Temple and Lehmann bounds for the Hellmann pseudopotential in the s wave

In the continuum in three dimensions, H = −½∇² + V(r) in atomic units, with V(r) = −1/r + 2e^(−2r)/r. Bound the lowest level E with ℓ = 0, using N-term polynomials in r times r e^(−0.5r) or in r² times r e^(−0.1r²) as reduced radial functions. Errors are relative to the binding energy.

Bounds are rounded outwards (lower ones down, upper ones up), and Temple's parameter ρ is rounded down. Errors and the gap come from the printed numbers.

Temple's bound, E ≥ ⟨H⟩ − σ²/(ρ − ⟨H⟩) with σ² = ⟨H²⟩ − ⟨H⟩², follows from (H − E)(H − ρ) ≥ 0. It needs a ρ above ⟨H⟩ and no higher than the rest of this sector's spectrum. Interval arithmetic shows V ≥ −0.0011 − 0.995/r. That Coulomb potential, a constant plus ½[−b/r] with b = 1.99, adds ½[−b²/(2n + 2)²] to that constant for n nodes. It therefore has its second level at −0.0011 + ½[−(1.99/4)²] ≈ −0.1249, so take ρ = −0.125. For reference, node counting gives −0.2820347 < E < −0.2820346. The tables give the N-term Ritz upper bound, that state's variance and Temple bound, and Lehmann's lower bound. Brackets give errors from the middle of the node count's interval.

For u = r e^(−0.5r), Hu/u = −0.5/r − 0.125 + 2e^(−2r)/r. ⟨1/r⟩ = 1/2 = 0.5 and ⟨e^(−2r)/r⟩ = 1/18 ≈ 0.0555556, so ⟨H⟩ ≈ −0.263889. The square is 0.25/r² + 0.125/r + 0.015625 − 2e^(−2r)/r² − 0.5e^(−2r)/r + 4e^(−4r)/r², so ⟨H²⟩ ≈ 0.1250 + 0.0625 + 0.0156 − 0.3333 − 0.0278 + 0.4000 ≈ 0.2420 and σ² ≈ 0.1724. Temple subtracts 0.1724/0.1389 ≈ 1.241.
With u normalized and ru added, the matrices of 1, H and H² are S ≈ [[1, 3], [3, 12]], H ≈ [[−0.263889, −0.800926], [−0.800926, −2.42593]] and G ≈ [[0.242014, 0.0944676], [0.0944676, 0.728759]]. From the unrounded entries, Ritz's equation is λ² + 0.262346λ − 0.000435814 ≈ 0. Lehmann's bound, the best Temple bound in the span, is the root below ρ of det(G − ρH − λ(H − ρS)), here λ² − 4.87494λ − 1.68358 ≈ 0.
N | Ritz | its σ² | its Temple bound | Lehmann
1 | −0.263 (6.7%) | 0.172 | −1.51 (435%) | −1.51 (435%)
2 | −0.26399 (6.4%) | 0.15786 | −1.40 (396%) | −0.324 (15%)
3 | −0.2732 (3.1%) | 0.0662 | −0.720 (155%) | −0.317 (12%)
4 | −0.2789 (1.1%) | 0.02203 | −0.423 (50%) | −0.298 (5.7%)
6 | −0.28181 (0.080%) | 0.000795 | −0.2869 (1.7%) | −0.2834 (0.48%)
8 | −0.282022 (0.0045%) | 0.000374 | −0.2845 (0.87%) | −0.2831 (0.38%)
At N = 8 (60 ms), the Ritz state's innermost 1% of probability carries 95% of σ², and its outermost 1% carries under 1%. The node count's ρ = −0.093 would take Lehmann's bound to −0.282072 (0.013%).

For u = r e^(−0.1r²), Hu/u = −1/r + 0.3 − 0.02r² + 2e^(−2r)/r. ⟨1/r⟩ = 0.4√5/√π ≈ 0.5046265, ⟨r²⟩ = 7.5 and ⟨e^(−2r)/r⟩ ≈ 0.03997392, so ⟨H⟩ ≈ −0.2746787. The square is 1/r² − 0.6/r + 0.09 + 0.04r − 0.012r² + 0.0004r⁴ − 4e^(−2r)/r² + 1.2e^(−2r)/r − 0.08r e^(−2r) + 4e^(−4r)/r², so ⟨H²⟩ ≈ 0.40000000 − 0.30277590 + 0.09000000 + 0.10092530 − 0.09000000 + 0.03750000 − 0.37172207 + 0.04796870 − 0.00300688 + 0.19714230 ≈ 0.1060315 and σ² ≈ 0.0305831. Temple subtracts 0.0305831/0.149679 ≈ 0.204325.
Adding r²u gives S ≈ [[1, 7.5], [7.5, 93.75]], H ≈ [[−0.274679, −2.07296], [−2.07296, −14.7221]] and G ≈ [[0.106031, 0.625907], [0.625907, 5.54812]]. From the unrounded entries, Ritz's equation is λ² + 0.250101λ − 0.00675546 ≈ 0. Lehmann's is λ² + 0.0745823λ − 0.156368 ≈ 0.
N | Ritz | its σ² | its Temple bound | Lehmann
1 | −0.2746 (2.6%) | 0.0306 | −0.480 (70%) | −0.480 (70%)
2 | −0.2746 (2.6%) | 0.0302 | −0.477 (69%) | −0.435 (54%)
3 | −0.2803 (0.62%) | 0.0316 | −0.484 (72%) | −0.414 (47%)
4 | −0.2803 (0.62%) | 0.0314 | −0.483 (71%) | −0.391 (39%)
6 | −0.2806 (0.51%) | 0.0317 | −0.485 (72%) | −0.375 (33%)
8 | −0.2807 (0.47%) | 0.0311 | −0.481 (71%) | −0.368 (30%)
At N = 8 (2.3 s), the Ritz state's innermost 1% of probability carries 96% of σ², and its outermost 1% carries under 1%.

With ρ = −0.125, the tables give at best −0.2831 ≤ E ≤ −0.282022, a gap of 0.38%.